Twelve spin-polarized electrons on Haldane's sphere at 2l = 18 with Coulomb repulsion in the n = 2 level

N = 12 spin-polarized electrons share the 19 orbitals of one Landau level on a sphere, a finite shell with l = 9. That is the value 2l = (3/2) N of the conjugate Laughlin ν = 2/3 state. With n_m the number of pairs of angular momentum 2l − m (m odd), and Haldane's pseudopotentials V_m as coefficients,
H = 0.4561 n₁ + 0.421 n₃ + 0.3622 n₅ + 0.294 n₇ + 0.2617 n₉ + 0.2426 n₁₁ + 0.2306 n₁₃ + 0.2233 n₁₅ + 0.2196 n₁₇.
These are the rounded values for 1/r (in units of e²/εℓ) in the n = 2 Landau level, with r the chord in magnetic lengths ℓ and radius √7. There is no neutralizing background. Bound the ground-state energy E.

Bounds are rounded outwards (lower ones down, upper ones up), and the certificate's constant down. Gaps come from the printed numbers.

The 9 numbers n_m ≥ 0 sum to 66. Spread evenly over the pair states they give 22.743, the mean energy of all 50,388 states. The occupations 1110000011111111100 of the L_z orbitals give E ≤ 22.372. An unrestricted determinant (0.1 s) gives E ≤ 22.351. The best vector in 1,656 occupation states (0.2 s) gives E ≤ 22.263. Gaps to the best upper bound are given as shares of the 0.480 gained below that mean.

Minimizing ⟨H⟩ over mean n_m, under conditions that every state obeys, bounds E from below. The rank-k density multipole has the square G_k = 12 + 2 Σ R_k(m) n_m ≥ 0, where the 6j symbol in R_k(m) = 19(−1)^m{9 9 18−m; 9 9 k} makes it a polynomial in x = (18 − m)(19 − m)/180 − 1: R₁ = x, R₂ = (180 x² + x − 60)/119. The seven holes form h_m = n_m − (5/19) w_m ≥ 0 pairs in a channel of w_m states, so n₁ ≥ 175/19, n₃ ≥ 155/19, n₅ ≥ 135/19 and so on.
With G₁ alone, the minimum 21.349 has n₁ = 12 and n₇ = 54, where R₁ ≈ 0.700, −0.267 and G₁ = 0. Dually, with rounded multipliers, every V_m ≥ 0.3387 + 0.1677 R₁, and Σ R_k n_m ≥ −6, so E ≥ 66·0.3387 − 6·0.1677 ≥ 21.348.
With G₁ and G₂ alone, the minimum 21.552 has n₁ ≈ 19.20, n₇ ≈ 17.00 and n₉ = 626/21, where R₂ ≈ 0.243, −0.399, −0.130 and G₁ = G₂ = 0. Dually, again with rounded multipliers, every V_m ≥ 0.3422 + 0.1570 R₁ + 0.0161 R₂, so E ≥ 66·0.3422 − 6·0.1731 ≥ 21.546.
With G₁, …, G₄ alone, the minimum 21.599 has n₁ ≈ 18.35, n₇ ≈ 27.16, n₉ = 425/24 and n₁₇ ≈ 2.78, where R₄ ≈ −0.422, 0.156, −0.280, 0.889 and G₁ = G₂ = G₄ = 0.
With G₁, …, G₅ alone, the minimum 22.040 has n₁ ≈ 12.44, n₃ ≈ 11.72, n₇ ≈ 26.57, n₁₁ ≈ 8.30 and n₁₃ ≈ 6.97, where R₅ ≈ −0.470, 0.327, −0.351, 0.340, 0.363 and G₁ = G₂ = G₄ = G₅ = 0.
Each row gives the bound, and the multipole that its minimum violates most, both from unrounded n_m.
conditions | E ≥ | gap | worst multipole | time
G_k, k ≤ 1 | 21.349 | 190% | G₅ = −37 | <1 ms
G_k, k ≤ 2 | 21.552 | 148% | G₅ = −26 | <1 ms
G_k, k ≤ 3 | 21.552 | 148% | G₅ = −26 | <1 ms
G_k, k ≤ 4 | 21.599 | 138% | G₅ = −33 | <1 ms
G_k, k ≤ 5 | 22.040 | 46% | G₉ = −18 | <1 ms
G_k, k ≤ 6 | 22.040 | 46% | G₉ = −18 | 1 ms
G_k, k ≤ 8 | 22.040 | 46% | G₉ = −18 | 2 ms
G_k, k ≤ 10 | 22.085 | 37% | G₁₄ = −2.4 | 2 ms
G_k, k ≤ 12 | 22.085 | 37% | G₁₄ = −2.4 | 2 ms
G_k, k ≤ 16 | 22.086 | 37% | all ≥ 0 | 3 ms
all G_k, holes | 22.160 | 21% | all ≥ 0 | 5 ms
Onsager's choice, subtracting the potential's own multipole expansion, gives 21.340 (gap 192%).

A rounded certificate for the full linear program subtracts
0.08694 G₁ + 0.00234 G₄ + 0.01758 G₅ + 0.00206 G₉ + 0.00159 h₅ + 0.01076 h₁₃ + 0.03524 h₁₅ + 0.06559 h₁₇
from H, leaving the constant −1.14790 and pair energies ≥ 0.35315. So E ≥ 66·0.35315 − 1.14790 ≥ 22.160. The best trial state's excess of 0.103 over that sits, by unrounded values, in G₅ (56%), h₁₃ (14%), G₉ (10%), G₄ (8%), h₁₅ (7%) and h₅ (4%), with the other 1% in smaller terms.

For cubic O, O†O + OO† has no three-body part, so it constrains the n_m too. Its positivity for O = a†a†a† (T1: 23 blocks up to 3×3, 40 ms) gives 22.171 (gap 19%). Adding O = a†a†a (T2: 27 blocks up to 9×9, 0.1 s) gives 22.230 (gap 6.9%). In all, 22.230 ≤ E ≤ 22.263, with the lower bound from the run with T2, whose own certificate isn't printed.

The mean n_m at each optimum, and the structure factor from all the unrounded n_m (uncertified):
m | x | spread evenly | linear program | + T1, T2 | best trial
1 | 0.70 | 13.51 | 14.01 | 12.69 | 12.50
3 | 0.33 | 11.96 | 8.46 | 9.38 | 9.88
5 | 0.01 | 10.42 | 7.11 | 9.49 | 9.79
7 | −0.27 | 8.88 | 14.88 | 12.34 | 11.42
9 | −0.50 | 7.33 | 6.38 | 8.74 | 8.89
11 | −0.69 | 5.79 | 9.64 | 6.86 | 6.40
13 | −0.83 | 4.25 | 2.89 | 3.83 | 4.26
15 | −0.93 | 2.70 | 1.84 | 1.88 | 2.05
17 | −0.99 | 1.16 | 0.79 | 0.79 | 0.79
G_k/12 for k = 1, …, 12, linear program: 0, 0.34, 1.25, 0, 0, 0.32, 0.57, 0.63, 0, 0.55, 1.23, 0.44.
+ T1, T2: 0.00, 0.15, 1.10, 0.25, 0.18, 0.42, 0.53, 0.49, 0.36, 0.56, 0.66, 0.47.
Best trial: 0.00, 0.19, 0.98, 0.28, 0.27, 0.42, 0.53, 0.44, 0.42, 0.54, 0.54, 0.48.

Adding ⟨H⟩ ≤ 22.263 and extremizing each quantity proves that every ground state has 11.70 ≤ ⟨n₁⟩ ≤ 13.83, 8.16 ≤ ⟨n₃⟩ ≤ 11.43, 9.57 ≤ ⟨G₃⟩ ≤ 13.45 and G₁ ≤ 0.436. As L(L + 1) = 90 G₁, its angular momentum is L ≤ 5, out of a possible 42.